TM gap above band 2 of a square photonic crystal of round rods, with plane group p4mm

Light in the plane of an infinite crystal obeys −∇²E = (2πν)² εE, for the field perpendicular to the plane, where ν is 1 over the vacuum wavelength. The cell is spanned by perpendicular vectors of length 1. With centres in fractional coordinates, ε = 12 in a disc of radius 0.19 centred at (0, 0); ε = 12 in a disc of radius 0.13 centred at (1/2, 1/2); and ε = 2 elsewhere. Bound max ν₂(k) and min ν₃(k) over the Brillouin zone.

Bounds, including that on |k|, are rounded outwards (lower ones down, upper ones up). So are the percentages that bound gap/midgap, which come from the printed bounds on ν.

Wave vectors are listed in the reciprocal basis, so exp(2πi G·r) is periodic for integers G = (h, j), and |G|² = h² + j². The discs fill f = π×0.19² ≈ 0.1134 and π×0.13² ≈ 0.05309 of the cell. So ε has mean 3.665 and Fourier coefficients 10 × Σ f F S, where F = 2J₁(x)/x at x = 2π|G| × radius, and S is the mean of exp(−2πi G·r) over the centres. These are the first few, with each entry calculated from unrounded values:

G | G² | x | F | S | coefficient
(1, 0) | 1 | 1.19, 0.82 | 0.832, 0.919 | 1, −1 | 0.456
(1, 1) | 2 | 1.69, 1.16 | 0.684, 0.842 | 1, 1 | 1.222
(2, 0) | 4 | 2.39, 1.63 | 0.438, 0.702 | 1, 1 | 0.869
(2, 1) | 5 | 2.67, 1.83 | 0.338, 0.637 | 1, −1 | 0.045
(2, 2) | 8 | 3.38, 2.31 | 0.112, 0.466 | 1, 1 | 0.374
(3, 0) | 9 | 3.58, 2.45 | 0.058, 0.415 | 1, −1 | −0.155
(3, 1) | 10 | 3.78, 2.58 | 0.012, 0.368 | 1, 1 | 0.209

Write [g] for a function's matrix in the kept plane waves. Ritz's method, with [ε], gives upper bounds. By Cauchy–Schwarz, multiplication by a positive g is at least the operator that is [1/g]⁻¹ on those waves and 0 on the rest. Apply that to g = c − ε, with a constant c > 12. The omitted waves then decouple and see ε = c. So replacing [ε] by c − [1/g]⁻¹ gives lower bounds, so long as each omitted wave has |k + G|² ≥ cν².

For example, at k = (1/2, 0) keep the two waves with |k + G|² = 0.25, the next having 1.25. The better standing wave puts 0.1665 + 0.0456 of its square in the discs, so its Ritz value is ν² ≈ 0.25/(0.2121×12 + 0.7879×2), and ν₁ ≤ 0.247. For ν = 0.219, c ≈ 26.06, and the replacement's larger eigenvalue is c − 1/(0.2121×0.071124 + 0.7879×0.041563) ≈ 5.154, at most |k|²/ν² ≈ 5.213. So ν₁ ≥ 0.219 there.

Symmetry and time reversal leave 1/8 of the zone, a triangle with corners Γ = (0, 0), X = (1/2, 0) and M = (1/2, 1/2). There |k| ≤ 0.7072, so c = (least omitted |G| − 0.7072)²/0.57², rounded down, serves up to ν = 0.57. Where a coarse search puts the edges:

waves | next G² | c | ν₂ at Γ | ν₃ at M | time
13 | 5 | 7.19 | ≤ 0.385, no lower bound | ≤ 0.445, no lower bound | 3 ms
45 | 16 | 33.3 | [0.3650, 0.3704] | [0.4290, 0.4357] | 7 ms
137 | 45 | 110 | [0.36915, 0.37001] | [0.43399, 0.43486] | 29 ms
349 | 113 | 303 | [0.36974, 0.36992] | [0.43457, 0.43477] | 0.2 s

With 349 waves, the symmetry points and corners have:

k | vacuum ν² | ν₂ | ν₃
Γ | 0, 1 (×4) | [0.369, 0.370] | [0.533, 0.535]
X | 1/4 (×2), 5/4 (×4) | [0.268, 0.269] | [0.517, 0.518]
M | 1/2 (×4) | [0.334, 0.335] | [0.434, 0.435]

The quadratic form is convex in k. So on a triangle, the top Ritz value in the centre's two lowest states is greatest at a corner, and bounds ν₂ from above. Five triangles give ν₂ ≤ 0.3750:

corners | its ν there
Γ, (1/8, 0), (1/8, 1/8) | 0.3750, 0.3654, 0.3627
(1/8, 0), (1/4, 0), (1/8, 1/8) | 0.3649, 0.3473, 0.3640
(1/8, 1/8), (1/4, 0), (1/4, 1/4) | 0.3631, 0.3504, 0.3415
(1/4, 0), X, (1/4, 1/4) | 0.3454, 0.2831, 0.3574
(1/4, 1/4), X, M | 0.3562, 0.2839, 0.3642

For ν₃, take the lower-bound form, replace it by its tangent in k at the centre, and add a large penalty, of rank two, on its own two lowest states there. The least eigenvalue is then at most ν₃², and concave in k, so it's least at a corner. Five triangles give ν₃ ≥ 0.4226:

corners | its ν there
Γ, X, (1/4, 1/4) | 0.5003, 0.4891, 0.4609
(1/4, 1/4), X, (1/2, 1/4) | 0.4476, 0.5096, 0.4719
(1/4, 1/4), (1/2, 1/4), (3/8, 3/8) | 0.4673, 0.4625, 0.4400
(3/8, 3/8), (1/2, 1/4), (1/2, 3/8) | 0.4348, 0.4716, 0.4445
(3/8, 3/8), (1/2, 3/8), M | 0.4416, 0.4427, 0.4226

Now bisect the worst cell repeatedly, each half keeping its parent's bound if that is better.

triangles | max ν₂ ≤ | min ν₃ ≥ | gap/midgap ≥ | time
1 + 1 | 0.4269 | 0.3472 | not proved | 0.1 s
5 + 5 | 0.3750 | 0.4226 | 11.9% | 0.7 s
20 + 20 | 0.3700 | 0.4345 | 16.0% | 2.9 s

So 0.3700 < ν < 0.4345 has no TM mode. Conversely ν₂ ≥ 0.36974 at Γ and ν₃ ≤ 0.43477 at M, which encloses both edges and limits the ratio to 16.2%. Before rounding, the cutoff's uncertainty in those two levels makes up nearly all of the enclosures' combined width. Those two Ritz states hold 87% and 38% of their electric energy where ε = 12.

TE modes fill this gap: band 2 runs from below 0.321 at X to above 0.533 at Γ.

With 145 waves and other sizes:

radius | max ν₂ | min ν₃
0.175, 0.115 | [0.385, 0.388] | [0.449, 0.452]
0.185, 0.125 | [0.374, 0.376] | [0.439, 0.441]
0.195, 0.135 | [0.363, 0.365] | [0.427, 0.430]
0.205, 0.145 | [0.354, 0.356] | [0.415, 0.418]

Raising ε anywhere lowers every frequency, so 0.388 < ν < 0.415 stays free of TM modes even if each radius errs independently by up to 0.015.